Casimir inequalities for a spin-(½, 3/2, ½, 3/2, ½) Heisenberg strip with five sites and two triangles per cell

Each cell n ∈ ℤ has spins aₙ, bₙ, cₙ, dₙ and fₙ of lengths ½, 3/2, ½, 3/2 and ½ (ħ = 1), and

H = Σₙ [2 (aₙ·bₙ + dₙ·fₙ + aₙ·cₙ + cₙ·fₙ) + bₙ·cₙ + cₙ·dₙ + fₙ·aₙ₊₁].

Bound the ground-state energy per cell, e, in exact rationals by adding angular momenta.

Bounds and percentage ranges are rounded outwards (lower ends down, upper ends up), but a fraction's decimal after ≈ is rounded to the nearest. The gap and percentages come from the printed bounds.

Averaged over n, let x = ⟨aₙ·bₙ + dₙ·fₙ⟩/2, y = ⟨aₙ·cₙ + cₙ·fₙ⟩/2, z = ⟨bₙ·cₙ + cₙ·dₙ⟩/2 and u = ⟨fₙ·aₙ₊₁⟩, so that e = 4x + 4y + 2z + u. A block here is two groups of spins, with one coupling inside each and one between them. The pairs in a group of total length A add up to [A(A + 1) − Σs(s + 1)]/2, and groups of lengths A ≥ B have a scalar product in [−B(A + 1), AB]. A block's lowest level, averaged over its images under the lattice's symmetries, is a linear inequality on the means, and a linear program combines these.

Single bonds give x ≥ −5/4, y ≥ −3/4, z ≥ −5/4 and u ≥ −3/4, so e ≥ −5 − 3 − 5/2 − 3/4 = −45/4 = −11.25.

Blocks of three spins:
- With b₁ + c₁ of length 1 or 2, 4 a₁·(b₁ + c₁) + b₁·c₁ is at least −4 − 5/4 = −21/4 or −6 + 3/4 = −21/4, so 4x + 4y + z ≥ −21/4 (the last optimum had −37/4).
- With a₁ + c₁ of length 0 or 1, 2 b₁·(a₁ + c₁) + 5 a₁·c₁ is at least 0 − 15/4 = −15/4 or −5 + 5/4 = −15/4, so 2x + 5y + 2z ≥ −15/4 (was −35/4).
- f₁·(d₁ + a₂) ≥ −½×(2 + 1), so x + u ≥ −3/2 (was −2).
- c₁·(b₁ + d₁) ≥ −½×(3 + 1), so z ≥ −1 (was −5/4).
Then e = (7/12)(4x + 4y + z) + (1/3)(2x + 5y + 2z) + (x + u) + (3/4)z ≥ −49/16 − 5/4 − 3/2 − 3/4 = −105/16 = −6.5625. An optimal point is x = −19/16, y = 1/8, z = −1, u = −5/16. Such blocks of four, five or six gain nothing in x, y, z and u alone.

Bring in the uncoupled p = ⟨bₙ·dₙ⟩, q = ⟨aₙ·dₙ + bₙ·fₙ⟩/2 and r = ⟨aₙ·fₙ⟩, which must cancel in the end:
- With a₁ + b₁ + d₁ + f₁ of length 0, 1, 2, 3 or 4, 6 c₁·(a₁ + b₁ + d₁ + f₁) + a₁·b₁ + a₁·d₁ + a₁·f₁ + b₁·d₁ + b₁·f₁ + d₁·f₁ is at least −9/2, −19/2, −21/2, −21/2 or −19/2, so 2x + 12y + 12z + p + 2q + r ≥ −21/2.
- With a₁ + b₁ and d₁ + f₁ of lengths (1, 1), (1, 2), (2, 1) or (2, 2), −2 (a₁ + b₁)·(d₁ + f₁) + a₁·b₁ + 2 d₁·f₁ is at least −2 − 5/4 − 5/2 = −23/4, −4 − 5/4 + 3/2 = −15/4, −4 + 3/4 − 5/2 = −23/4 or −8 + 3/4 + 3/2 = −23/4, so 3x − 2p − 4q − 2r ≥ −23/4.
Then e = (106/165)(4x + 4y + z) + (4/165)(2x + 5y + 2z) + (6/55)(2x + 12y + 12z + p + 2q + r) + (x + u) + (3/55)(3x − 2p − 4q − 2r) ≥ −371/110 − 1/11 − 63/55 − 3/2 − 69/220 = −1413/220 ≈ −6.4227. An optimal point is x = −251/220, y = 7/220, z = −179/220, u = −79/220, p = 57/220, q = 127/220, r = −1/4.

All two-group blocks of up to six among seven consecutive spins (ordered a₁, b₁, c₁, d₁, f₁, a₂, …), with 18 unknowns, give e ≥ −6.4058 from 10 inequalities, a separate certificate that is not printed. The uncoupled p, q and r were picked with hindsight, by trying subsets of the means in this program's certificate.

From above, take products of blocks in which two groups at full length are coupled to their least total spin. The projection theorem gives the moments, and a bond between blocks has their product. Periods of 1 and 2 cells were searched.
- Single spins, repeated every two cells: point a₁, c₁, f₁, b₂, d₂ up and b₁, d₁, a₂, c₂, f₂ down. Then x = −3/4, y = 1/4, z = −3/4 and u = −1/4, so e ≤ −15/4 = −3.75.
- Pairs, repeated every two cells: couple b₁ with a₁ to total spin 1, pointing up, so that ⟨a₁·b₁⟩ = −5/4, ⟨bᶻ₁⟩ = 5/4 and ⟨aᶻ₁⟩ = −1/4; likewise d₁ with f₁, pointing up; likewise b₂ with a₂, pointing down; likewise d₂ with f₂, pointing down; point c₂ up and c₁ down. Then x = −5/4, y = 1/8, z = −5/8 and u = −1/16, so e ≤ −93/16 = −5.8125.
- Up to five spins, repeated every two cells: couple b₁ with a₁ + c₁ (spin 1) to total spin ½, pointing up, so that, for example, ⟨a₁·b₁⟩ = −5/4, ⟨bᶻ₁⟩ = 5/6 and ⟨aᶻ₁⟩ = −1/6; likewise d₂ with c₂ + f₂, pointing down; couple d₁ with f₁ to total spin 1, pointing up, so that ⟨d₁·f₁⟩ = −5/4, ⟨dᶻ₁⟩ = 5/4 and ⟨fᶻ₁⟩ = −1/4; likewise b₂ with a₂, pointing down. Then x = −5/4, y = (2×1/4 + 2×1/24)/4 = 7/48, z = (−2×5/4 − 2×5/24)/4 = −35/48 and u = (−1/16 − 1/36)/2 = −13/288, so e ≤ −1705/288 ≈ −5.9201.

Numerically, locally translation-invariant density matrices on 9 spins certify e ≥ −6.257 (2 s for the best cluster tried), and a matrix-product state of bond dimension 32 certifies e ≤ −6.243 (3 s). The gap between the rational bounds −6.4058 (from all two-group blocks) and −1705/288 is 0.486, about 7.8% of |e| ≈ 6.243. By the numerical bounds, the rational lower bound's own error is 30 to 34% of that gap.

The matrix-product state has x = −1.2352, y = 0.1667, z = −0.9138, u = −0.1416, p = 1.3552, q = −0.2129 and r = 0.0321 (uncertified). Its excess over −1413/220 is the sum of each inequality's slack times its multiplier:

inequality | slack | multiplier | product
4x + 4y + z ≥ −21/4 | 0.0622 | 106/165 | 0.0400
2x + 5y + 2z ≥ −15/4 | 0.2855 | 4/165 | 0.0069
2x + 12y + 12z + p + 2q + r ≥ −21/2 | 0.0259 | 6/55 | 0.0028
x + u ≥ −3/2 | 0.1232 | 1 | 0.1232
3x − 2p − 4q − 2r ≥ −23/4 | 0.1214 | 3/55 | 0.0066

These products, from the rounded means, add up to 0.1795.

With coupling J on the z and u bonds, e = 4x + 4y + 2Jz + Ju. Keep to coupled pairs. Other blocks then matter too:
- b₁·c₁ ≤ ½×3/2, so z ≤ 3/4.
- f₁·(c₁ + d₁ + a₂) ≥ −½×(5/2 + 1), so x + y + u ≥ −7/4.

J | optimal x, y, z, u | e ≥
0 to 4/9 | −5/4, −1/4, 3/4, −1/4 | −6 + (5/4)J
4/9 to 4/7 | −1, −1/4, −1/4, −1/2 | −5 − J
4/7 to 12/5 | −19/16, 1/8, −1, −5/16 | −17/4 − (37/16)J
12/5 to 8 | −3/4, −1/20, −1, −3/4 | −16/5 − (11/4)J